The critical coupling of a confined well in two dimensions

(a) A particle in two dimensions is kept in r < 1, with ψ = 0 at r = 1. It has H = p² − λv, with ħ = 1 and v = 1 − r⁴. Enclose the coupling λ₁ above which it has a negative level.
(b) Enclose the coupling λ₁ above which it has a negative level with angular momentum ℓ = 1. The rest is as in (a).

Bounds are rounded outwards (lower ones down, upper ones up), and β is rounded up. Gaps and percentages come from the rounded numbers as printed.

(a) The lowest state f is radial. Here ∇²f = f″ + f′/r, with weight r. The wall sets f(1) = 0. Let G invert f ↦ −∇²f; here Grⁿ = (1 − rⁿ⁺²)/((n + 2)²). Then 1/λ₁ is the top eigenvalue of the positive Birman–Schwinger operator K = Gv. The trace of K is (Gv)(0) = 1/4 − 1/36 = 2/9, so λ₁ ≥ 9/2 = 4.5.

For f > 0 and g = Kf, −∇²g = vf, so Barta's inequality and the Rayleigh quotient of g give inf f/g ≤ λ₁ ≤ ∫vfg/∫vg². Integrals use ∫rⁿ = 1/(n + 2) with the weight.

With f = 1 − r², vf = 1 − r² − r⁴ + r⁶ and g = (1/576)h, where h = 101 − 144r² + 36r⁴ + 16r⁶ − 9r⁸.
  (101 − 43r² − 7r⁴ + 9r⁶)(f/g − 17/3) = 11/3 + 731r²/3 + 119r⁴/3 − 51r⁶ = r²(1 − r²)(34/3 + 51r²) + 697r²/3 + 11/3 ≥ 0
  ∫vfh = 101/2 − 245/4 + 79/6 + 225/8 − 41/2 + 29/12 + 25/14 − 9/16 = 4597/336
  ∫vh² = 10201/2 − 7272 + 17807/6 + 2744 − 16569/5 + 2720/3 + 2369/7 − 252 + 473/18 + 72/5 − 81/22 = 4354204/3465
So λ₁ ≥ 17/3 > 5.6666 and λ₁ ≤ 576·(4597/336)/(4354204/3465) < 6.2713.

By the trace, K's other eigenvalues are at most 2/9 − 1088551/6826545 ≤ 0.063 = β. This f has ∫vf² = 1/2 − 1/2 + 1/4 − 1/10 = 3/20, and Temple's inequality for K gives λ₁ ≥ (∫vfg − β∫vf²)/(∫vg² − β∫vfg) = (4597/193536 − 0.063·(3/20))/(1088551/287400960 − 0.063·(4597/193536)) > 6.2425.

So 6.2425 ≤ λ₁ ≤ 6.2713, a gap of 0.46% of λ₁ itself. Numerically (uncertified) λ₁ ≈ 6.26298. On the same scale the lower bounds 4.5000, 5.6666 and 6.2425 miss it by 28%, 9.5% and 0.33%, and the upper by 0.13%.

(b) Writing ψ = re^(iθ)f(r) makes f a radial function in 4 dimensions, with ∇²f = f″ + 3f′/r and weight r³. Let G invert f ↦ −∇²f; here Grⁿ = (1 − rⁿ⁺²)/((n + 2)(n + 4)). The trace of K is (Gv)(0) = 1/8 − 1/48 = 5/48, so λ₁ ≥ 48/5 = 9.6.

Integrals use ∫rⁿ = 1/(n + 4) with the weight.

With f = 1 − r², vf = 1 − r² − r⁴ + r⁶ and g = (1/240)h, where h = 18 − 30r² + 10r⁴ + 5r⁶ − 3r⁸.
  (18 − 12r² − 2r⁴ + 3r⁶)(f/g − 40/3) = 160r² + 80r⁴/3 − 40r⁶ = r²(1 − r²)(40/3 + 40r²) + 440r²/3 ≥ 0
  ∫vfh = 9/2 − 8 + 11/4 + 43/10 − 4 + 4/7 + 1/2 − 1/6 = 191/420
  ∫vh² = 81 − 180 + 117 + 66 − 392/3 + 50 + 273/16 − 155/9 + 11/5 + 15/11 − 3/8 = 50389/7920
So λ₁ ≥ 40/3 > 13.33 and λ₁ ≤ 240·(191/420)/(50389/7920) < 17.16.

By the trace, K's other eigenvalues are at most 5/48 − 352723/6050880 ≤ 0.046 = β. This f has ∫vf² = 1/4 − 1/3 + 1/5 − 1/12 = 1/30, and Temple's inequality for K gives λ₁ ≥ (∫vfg − β∫vf²)/(∫vg² − β∫vfg) = (191/100800 − 0.046·(1/30))/(50389/456192000 − 0.046·(191/100800)) > 15.52.

So 15.52 ≤ λ₁ ≤ 17.16, a gap of 9.6% of λ₁ itself. Numerically (uncertified) λ₁ ≈ 17.010. On the same scale the lower bounds 9.60, 13.33 and 15.52 miss it by 44%, 22% and 8.8%, and the upper by 0.88%.